Consistent marginals for the spin-1 compass–Heisenberg J₁–J₂ chain

Each site n ∈ ℤ has a spin Sₙ of length 1 (ħ = 1), and

H = Σₙ [Sₙ·Sₙ₊₁ + 2 (SˣₙSˣₙ₊₁ + Sₙ·Sₙ₊₂ + SᶻₙSᶻₙ₊₂)].

Bound the ground-state energy per site, e, by requiring a cluster's density matrix to look translation invariant.

Gaps and percentages come from the printed, rounded numbers, unless stated otherwise.

On S₁…S₅, sharing each term equally among its copies gives

K = (1/4) (S₁·S₂ + S₂·S₃ + S₃·S₄ + S₄·S₅) + (1/2) (Sˣ₁Sˣ₂ + Sˣ₂Sˣ₃ + Sˣ₃Sˣ₄ + Sˣ₄Sˣ₅) + (2/3) (S₁·S₃ + S₂·S₄ + S₃·S₅ + Sᶻ₁Sᶻ₃ + Sᶻ₂Sᶻ₄ + Sᶻ₃Sᶻ₅),

whose translates add up to H. The sectors of K begin at −5.015 for even parity of the number of steps down from all spins up and −4.517 for odd. So e ≥ −5.015 (bounds are verified and rounded outwards). Averaged over translations, the true state has the same reduced density matrix (marginal) on S₁…S₄ and S₂…S₅, and minimizing ⟨K⟩ under that condition raises the bound to −4.552. To see what matters, each row below requires one more operator to have the same mean on all its copies in the cluster. Each was picked for its gain and simplicity, from up to 13 tried at that step.

operator | copies' means in the previous optimal density matrix | e ≥ | part of the full gain so far | lost if only this row is dropped (from unrounded values)
Sₙ·Sₙ₊₂ | −1.36, −1.89, −1.36 | −4.761 | 55% | 41%
SˣₙSˣₙ₊₁ | −0.16, −0.04, −0.04, −0.16 | −4.729 | 62% | 18%
(Sᶻₙ)² | 0.90, 0.95, 0.84, 0.95, 0.90 | −4.635 | 82% | 19%
(Sˣₙ)² | 0.49, 0.63, 0.55, 0.63, 0.49 | −4.626 | 84% | 2%

The multipliers of these conditions add terms that cancel between translates. Rounded, they give the certificate

K′ = 0.25 S₁·S₂ + 0.25 S₂·S₃ + 0.25 S₃·S₄ + 0.25 S₄·S₅ + 0.19 Sˣ₁Sˣ₂ + 0.81 Sˣ₂Sˣ₃ + 0.81 Sˣ₃Sˣ₄ + 0.19 Sˣ₄Sˣ₅ + 0.97 S₁·S₃ + 0.06 S₂·S₄ + 0.97 S₃·S₅ + 0.67 Sᶻ₁Sᶻ₃ + 0.66 Sᶻ₂Sᶻ₄ + 0.67 Sᶻ₃Sᶻ₅ + 0.66 (Sᶻ₁)² + 0.32 (Sᶻ₂)² − 1.96 (Sᶻ₃)² + 0.32 (Sᶻ₄)² + 0.66 (Sᶻ₅)² − 0.05 (Sˣ₁)² + 0.07 (Sˣ₂)² − 0.04 (Sˣ₃)² + 0.07 (Sˣ₄)² − 0.05 (Sˣ₅)².

The sectors of K′ begin at −4.635 for even parity and −4.577 for odd. So e ≥ −4.635. The last row's −4.626 uses the multipliers before rounding, and the full −4.552 uses all the conditions, in separate certificates.

Matrix-product states of bond dimension χ give e ≤ −4.287 (χ = 2), −4.436 (χ = 4), −4.443 (χ = 8) and −4.445 (χ = 16 to 32). The best product state found has −4.000, so the correlation energy is about 0.445. The table's three lower bounds impose no condition, equal means for the terms of H, and equal marginals. The gap from the third to −4.445 is given relative to the correlation energy.

cluster | states | no condition | terms of H | marginals | gap | time
S₁S₂S₃ | 27 | −5.488 | −5.488 | −5.478 | 232% | 0.4 s
S₁…S₄ | 81 | −5.667 | −5.474 | −5.465 | 229% | 0.07 s
S₁…S₅ | 243 | −5.015 | −4.682 | −4.552 | 24% | 2 s

Hence −4.552 ≤ e ≤ −4.445. The lower bound comes from the marginals on S₁…S₅, by a separate certificate that is not printed. On S₁…S₅, operators outside H close 55% of the gap left at −4.682.

uncertified mean | optimum on 5 spins | trial state
Sₙ·Sₙ₊₁ | −0.091 | −0.089
SˣₙSˣₙ₊₁ | −0.065 | −0.062
Sₙ·Sₙ₊₂ | −1.329 | −1.227
SᶻₙSᶻₙ₊₂ | −0.836 | −0.890
(Sᶻₙ)² | 0.896 | 0.933
(Sˣₙ)² | 0.543 | 0.541

The optimum has entropy 2.38 bits on S₁…S₅ but 2.87 on S₁…S₄, a drop that no translation-invariant state can have.

With coefficient g on O = SᶻₙSᶻₙ₊₂, equal marginals within S₁…S₄ and freshly optimized trial states with χ ≤ 16 give:

g | e ≥ | e ≤ | product state | gap | ⟨O⟩ at the optimum | in the trial state
0.5 | −4.343 | −3.226 | −2.500 | 154% | −0.702 | −0.674
1 | −4.702 | −3.596 | −3.000 | 186% | −0.734 | −0.792
2 | −5.465 | −4.445 | −4.000 | 229% | −0.789 | −0.890
3 | −6.276 | −5.358 | −5.000 | 256% | −0.832 | −0.931
4 | −7.126 | −6.300 | −6.000 | 275% | −0.865 | −0.952